Weighted Anderson clusters for a spin-(1, ½, 1) Heisenberg strip with three sites, two squares and four pentagons per cell

Each cell n ∈ ℤ has spins aₙ, bₙ and cₙ of lengths 1, ½ and 1 (ħ = 1), and

H = Σₙ [0.25 (aₙ·cₙ + bₙ·bₙ₊₁) + aₙ·aₙ₊₁ + aₙ·bₙ₊₁ + bₙ·cₙ₊₁ + cₙ·aₙ₊₂].

Bound the ground-state energy per cell, e, by sharing each coupling among its copies in a finite cluster, equally and then optimally.

Gaps come from the printed, rounded bounds.

If the translates of K add up to H, then e is at least K's lowest level. All bounds are verified and rounded outwards. On the consecutive sites c₁, a₂, b₂, c₂, a₃, b₃, c₃ (written c₁…c₃), equal shares give

K = (1/8) (a₂·c₂ + a₃·c₃) + a₂·a₃ + a₂·b₃ + (1/4) b₂·b₃ + b₂·c₃ + c₁·a₃.

The lowest sectors of K begin at −5.028 for total spin 0 (21 multiplets), −5.002 for 1 (51), −4.877 for 2 (55) and −3.791 for 3 (39). So e ≥ −5.028.

The lowest multiplet has ⟨a₂·c₂⟩ = −0.98 and ⟨a₃·c₃⟩ = −0.44. To first order, moving part of a positive coupling to a copy with a higher mean raises the level. Optimizing and rounding gives

K = 0.25 a₃·c₃ + a₂·a₃ + a₂·b₃ + 0.25 b₂·b₃ + b₂·c₃ + c₁·a₃.

The lowest sectors of K begin at −4.973 for total spin 0, −4.973 for 1, −4.973 for 2 and −3.894 for 3. So e ≥ −4.973. These shares leave c₂ out altogether.

Matrix-product states of bond dimension χ give e ≤ −2.633 (χ = 2), −2.933 (χ = 4), −3.293 (χ = 8), −3.469 (χ = 16), −3.633 (χ = 32) and −3.670 (χ = 48). For 6 of the 10 clusters tried, picked by their results, the table has the lower bound with equal shares, that level's total spin, and the bound with optimized shares. A gap is the distance to −3.670 as a fraction of |e| ≈ 3.670.

cluster | spins | states | equal shares | total spin | gap | optimized | gap | time
c₁…c₃ | 7 | 972 | −5.028 | 0 | 37% | −4.973 | 36% | 0.03 s
a₁…b₃ | 8 | 1944 | −5.079 | ½ | 38% | −4.911 | 34% | 0.1 s
b₁…c₃ | 8 | 1944 | −5.020 | ½ | 37% | −4.966 | 35% | 0.08 s
c₁…a₄ | 8 | 2916 | −4.870 | 1 | 33% | −4.767 | 30% | 0.1 s
a₁…c₃ | 9 | 5832 | −4.747 | 3/2 | 29% | −4.349 | 19% | 1 s
c₁…c₄ | 10 | 17496 | −4.344 | 5/2 | 18% | −4.085 | 11% | 1 s

So −4.085 ≤ e ≤ −3.670. The lower bound comes from the row c₁…c₄, by a separate certificate that is not printed. On c₁…a₄ optimizing gains 0.103. With the rest kept equal, reweighting aₙ·cₙ alone recovers 22% of the unrounded gain; aₙ·aₙ₊₁ and cₙ·aₙ₊₂ alone, 46% (separate gains need not add up).

On c₁…c₄, the rounded shares below, listed from left to right, prove e ≥ −4.087. This cluster's −4.085 in the table above uses the shares before rounding. At the optimum, some state of the lowest level gives all copies of a term one mean. The means are uncertified.

term | copies' means at equal shares | new shares | common mean at the optimum | trial state
aₙ·cₙ | −0.92, −0.54, 0.45 | −0.01, 0.06, 0.2 | −0.558 | −0.395
aₙ·aₙ₊₁ | −1.25, −1.05 | 0.47, 0.53 | −1.030 | −0.976
aₙ·bₙ₊₁ | −0.63, −0.66 | 0.71, 0.29 | −0.496 | −0.473
bₙ·bₙ₊₁ | 0.04, −0.21 | 0.18, 0.07 | −0.088 | −0.181
bₙ·cₙ₊₁ | −1.00, −0.80 | 0.05, 0.95 | −0.844 | −0.726
cₙ·aₙ₊₂ | −1.34, −1.74 | 0.8, 0.2 | −1.553 | −1.351

With coupling J on aₙ·aₙ₊₁, aₙ·bₙ₊₁, bₙ·cₙ₊₁ and cₙ·aₙ₊₂, the cluster c₁…c₃ has these rounded best shares. The upper bounds use χ ≤ 16.

J | equal-share bound | shares of aₙ·cₙ | e ≥ | e ≤
0.25 | −1.427 | 0, 0.25 | −1.406 | −1.080
0.5 | −2.610 | 0, 0.25 | −2.568 | −1.843
1.5 | −7.461 | 0, 0.25 | −7.401 | −5.121
2 | −9.898 | 0, 0.25 | −9.836 | −6.779